Certified bond orders and charges of a star with 5 arms in the Hubbard model

The six sites have one orbital each, and the five bonds are 1–2, 1–3, 1–4, 1–5 and 1–6. The Hamiltonian is H = −t Σ hᵢⱼ + U Σ nᵢ↑nᵢ↓, where hᵢⱼ = Σσ (c†ᵢσ cⱼσ + h.c.) hops along a bond. Here t = 1 and U = 3, so energies are in units of t.

Consider the lowest state of this finite lattice model with four electrons and total spin S = Sᶻ = 0, or the equal mixture if there are several. We bound its expectation values of six local operators X, such as h₁₂, n₁, n₂↑n₂↓ and S₁·S₂. A bond's order is ⟨hᵢⱼ⟩/2.

Bounds are rounded outwards (lower ones down, upper ones up). Ratios and percentages come from the printed numbers.

The one-electron levels are ±2.236 and 0 (four times), so four free electrons leave an open shell, with two in the four orbitals at 0. A numerical eigenvector of spin 0 over 225 determinants shows that the lowest singlet has ⟨H⟩ ≤ −3.5342, against −3.2973 for the best determinant found, a correlation energy of 0.2369. So that singlet's ⟨X⟩ lies between the least and greatest values over all moments that obey its ceiling on ⟨H⟩, make ⟨A†B⟩ a positive semidefinite matrix, and have ⟨A†Z⟩ = 0 for Z = Σnᵢ − 4 and the total Sᶻ and S⁺. They are also invariant under spin rotations and the 120 permutations of the sites that preserve H. A and B run over 1, cᵢσ, nᵢ, nᵢ↑nᵢ↓, cᵢ↑cᵢ↓ and the spins Sᵢ and the families below, together with adjoints, spin-rotated images and i ↔ j.

level | added | moments | ⟨H⟩ ≥ | room under the ceiling | room/correlation energy | seconds for all X
1 | nᵢ↓cᵢ↑ on the 6 sites | 22 | −3.7796 | 0.2454 | 104% | 0.5
2 | Sᶻᵢcⱼ↑ + S⁻ᵢcⱼ↓ on the 5 bonds; Sᶻᵢcₖ↑ + S⁻ᵢcₖ↓ on the 10 pairs i, k two bonds apart | 38 | −3.5589 | 0.0247 | 10% | 0.5
3 | c†ᵢσ cⱼσ′ and cᵢσ cⱼσ′ on the 5 bonds; c†ⱼ↓cᵢ↑cᵢ↓ on the 5 bonds; nᵢcⱼ↑ on the 5 bonds; the spin-½ parts of c†cc, one factor per site, on the 10 connected triples | 69 | −3.5354 | 0.0012 | 0.51% | 2.9
4 | stationarity conditions, ⟨[H, A†B]⟩ = 0, true of any eigenstate, for A and B of the form cᵢ↑ or nᵢ↓cᵢ↑ | 69 | −3.5352 | 0.0010 | 0.42% | 3.0

Each end of each interval on ⟨X⟩ has its own verified certificate.

X | level 1 | level 2 | level 3 | level 4 | symmetry-averaged trial state
h₁₂ | [0.729, 0.895] | [0.788, 0.850] | [0.8114, 0.8251] | [0.8170, 0.8194] | 0.8183
n₁ | [0.52, 1.08] | [0.721, 0.901] | [0.7887, 0.8278] | [0.8066, 0.8091] | 0.8080
n₂ | [0.584, 0.695] | [0.619, 0.656] | [0.6344, 0.6423] | [0.6381, 0.6387] | 0.6384
n₁↑n₁↓ | [0.00, 0.27] | [0.081, 0.161] | [0.1121, 0.1295] | [0.1205, 0.1216] | 0.1211
n₂↑n₂↓ | [0.001, 0.029] | [0.007, 0.021] | [0.0115, 0.0145] | [0.0126, 0.0132] | 0.0129
S₁·S₂ | [−0.110, −0.057] | [−0.095, −0.077] | [−0.0869, −0.0831] | [−0.0850, −0.0847] | −0.0849

A worse trial state raises the ceiling. At level 3 the interval for h₁₂ then grows like this:

ceiling raised by | room | interval | width/√room
0 | 0.0012 | [0.8114, 0.8251] | 0.40
0.001 | 0.0022 | [0.8088, 0.8274] | 0.40
0.004 | 0.0052 | [0.8034, 0.8321] | 0.40
0.02 | 0.0212 | [0.7868, 0.8447] | 0.40

From the first row to the third, the width goes as the room to the power 0.50, near the ½ expected if the least energy at fixed ⟨X⟩ is quadratic in ⟨X⟩.